Band minimum with Raman-type spin–orbit coupling, in a rectangular lattice with plane group p2gg

A spin-½ particle in the infinite plane has H = p² + p₁σy + 0.4 σz + V, where p₁ and p₂ are the components of −i∇ along ∇x and across it (on the side of ∇y), and

V = −2 C₁ − 0.8 C₂ + 2 C₃
C₁ = cos x cos y
C₂ = cos 2x
C₃ = sin 2x sin y

The coordinates are the phases bᵢ·r of the cell's reciprocal basis, so ∇² = ∂x² + 1.5∂y², with energies in units of ħ²b₁²/2m. Reciprocal vectors G = (h, j) have integer entries, and |G|² = h² + 1.5j². Bound its least energy E₁ over all Bloch vectors.

Bounds are rounded outwards (lower ones down, upper ones up), and squared distances are rounded up. Percentages come from the printed numbers.

Term by term V ≥ −(2×1 + 0.8×1 + 2×1) = −4.8, and subdividing the cell proves V ≥ v = −2.9. First bound E₀, the least energy of p² + V, whose eigenfunction is positive and so fully symmetric.

function | t = p² | mean square
f₁ = 1 | 0 | 1
f₂ = cos x cos y | 2.5 | 1/4
f₃ = cos 2x | 4 | 1/2
f₄ = sin 2x sin y | 5.5 | 1/4
f₅ = cos 2y | 6 | 1/2
f₆ = sin x sin 2y | 7 | 1/4
f₇ = cos 2x cos 2y | 10 | 1/4
f₈ = cos 3x cos y | 10.5 | 1/4
f₉ = sin 3x sin 2y | 15 | 1/4

C₁f₁ = f₂
C₂f₁ = f₃
C₃f₁ = f₄
Vf₁ = −2 f₂ − 0.8 f₃ + 2 f₄
C₁f₂ = (1/4) f₁ + (1/4) f₃ + (1/4) f₅ + (1/4) f₇
C₂f₂ = (1/2) f₂ + (1/2) f₈
C₃f₂ = (1/4) f₆ + (1/4) f₉
Vf₂ = −0.5 f₁ − 0.4 f₂ − 0.5 f₃ − 0.5 f₅ + 0.5 f₆ − 0.5 f₇ − 0.4 f₈ + 0.5 f₉

Orthogonal to f₁ and f₂, p² + V ≥ t + v ≥ 4 − 2.9 = 1.1. So E = −0.981 is a lower bound if the Schur complement of p² + V − E on f₁ and f₂ is nonnegative. Each other function lowers that by at most the product of its couplings over t + v − E, which leaves [[a, b], [b, c]], with
a = 0.981 − 0.32/2.081 − 1/3.581 ≥ 0.5479
c = 0.77025 − 0.125/2.081 − 0.125/4.081 − 0.0625/5.081 − 0.0625/8.081 − 0.04/8.581 − 0.0625/13.081 ≥ 0.65
|b| = |−0.5 − 0.2/2.081| ≤ 0.5962
As a > 0 and ac ≥ b², E₀ ≥ −0.981. From above, f₁ + u f₂ has energy (−u + 0.525 u²)/(1 + 0.25 u²), and u = 0.8 gives E₀ ≤ −0.400. More functions give −0.7021 ≤ E₀ ≤ −0.7020.

Without V the least energy is min [p² − √(p² + 0.16)] = −0.41, so E₁ ≥ −3.310. Multiplying the minimizing spinor plane wave by that eigenfunction gives E₁ ≤ E₀ − 0.41 ≤ −1.112. Completing squares, H = (p₁ + 0.5σy)² + p₂² − 0.25 + 0.4σz + V. A gauge field, even a matrix one, can't bring the kinetic energy below that of the spinor's modulus, so this diamagnetic inequality gives E₁ ≥ E₀ − 0.25 − 0.4 ≥ −1.353. Or give a share s of p² to the spin terms and the rest to V, and add the two parts' least energies. These rows include the best of s = 0.1, 0.2, …, 0.9:

s | spin part ≥ | lattice part ≥ | E₁ ≥
0.2 | −1.282 | −0.851 | −2.133
0.4 | −0.689 | −1.058 | −1.747
0.6 | −0.513 | −1.350 | −1.863

V's symmetries, with the spin turned to match and time reversed for each reflection, leave 1/4 of the zone, a quadrilateral with corners Γ = (0, 0), X = (1/2, 0), Y = (0, 1/2) and S = (1/2, 1/2). Keep 230 spinor waves, and use H ≥ p² − |p| − 3.3 on the rest, with |p| ≥ |G| − max |k|, in a Schur complement at energy 0.7, to get a lower matrix. Cut the domain into cells, and let μ be the lower matrix's least eigenvalue at k, which is at most the lowest band there. For any point c, μ − |k − c|² is concave in k, so its least value at the corners bounds the whole cell. With rounded entries, eight triangles give E₁ ≥ −1.218:

corners | μ there | c | squared distance to c | least difference
Γ, (0, 1/4), (1/4, 1/4) | −1.193, −1.160, −1.157 | (0.1, 0.1) | 0.025, 0.044, 0.057 | −1.218
Γ, (1/4, 0), (1/8, 1/8) | −1.193, −1.191, −1.184 | (0.12, 0) | 0.015, 0.017, 0.024 | −1.208
(0, 1/4), Y, (1/4, 1/4) | −1.160, −1.100, −1.157 | (0.12, 0.3) | 0.019, 0.075, 0.021 | −1.179
(1/8, 1/8), (1/4, 0), (1/4, 1/4) | −1.184, −1.191, −1.157 | (0.24, 0.08) | 0.017, 0.010, 0.044 | −1.201
(1/4, 0), X, (1/4, 1/4) | −1.191, −1.172, −1.157 | (0.34, 0.08) | 0.018, 0.036, 0.052 | −1.209
(1/4, 1/4), Y, S | −1.157, −1.100, −1.105 | (0.25, 0.39) | 0.030, 0.081, 0.081 | −1.187
(1/4, 1/4), X, (1/2, 1/4) | −1.157, −1.172, −1.141 | (0.39, 0.11) | 0.049, 0.031, 0.042 | −1.206
(1/4, 1/4), (1/2, 1/4), S | −1.157, −1.141, −1.105 | (0.34, 0.33) | 0.018, 0.036, 0.069 | −1.177

Ritz's value at Γ gives E₁ ≤ −1.192904. The slack is the distance to the best upper bound, as a share of E₀ − E₁ ≈ 0.491. Now bisect the worst cell repeatedly, each half keeping its parent's bound if that is better. Here the corner values and distances aren't rounded.

method | E₁ ≥ | slack | time
diamagnetic | −1.353 | 33% | –
sharing, s = 0.4 | −1.747 | 113% | –
two triangles | −1.309 | 24% | 0.1 s
eight triangles | −1.216 | 4.7% | 0.7 s
30 triangles | −1.19389 | 0.20% | 2.8 s
120 triangles | −1.192906 | 0.00041% | 9.8 s

So −1.192906 ≤ E₁ ≤ −1.192904. The spin terms gain between 1.19 and 1.20 times what they do without V. At other couplings:

spin–orbit terms times | E₀ − E₁ | without V | a near-best k
0.5 | [0.420, 0.421] | 0.400 | (0, 0)
1 | [0.490, 0.491] | 0.410 | (0, 0)
1.5 | [0.736, 0.737] | 0.634 | (0, 0)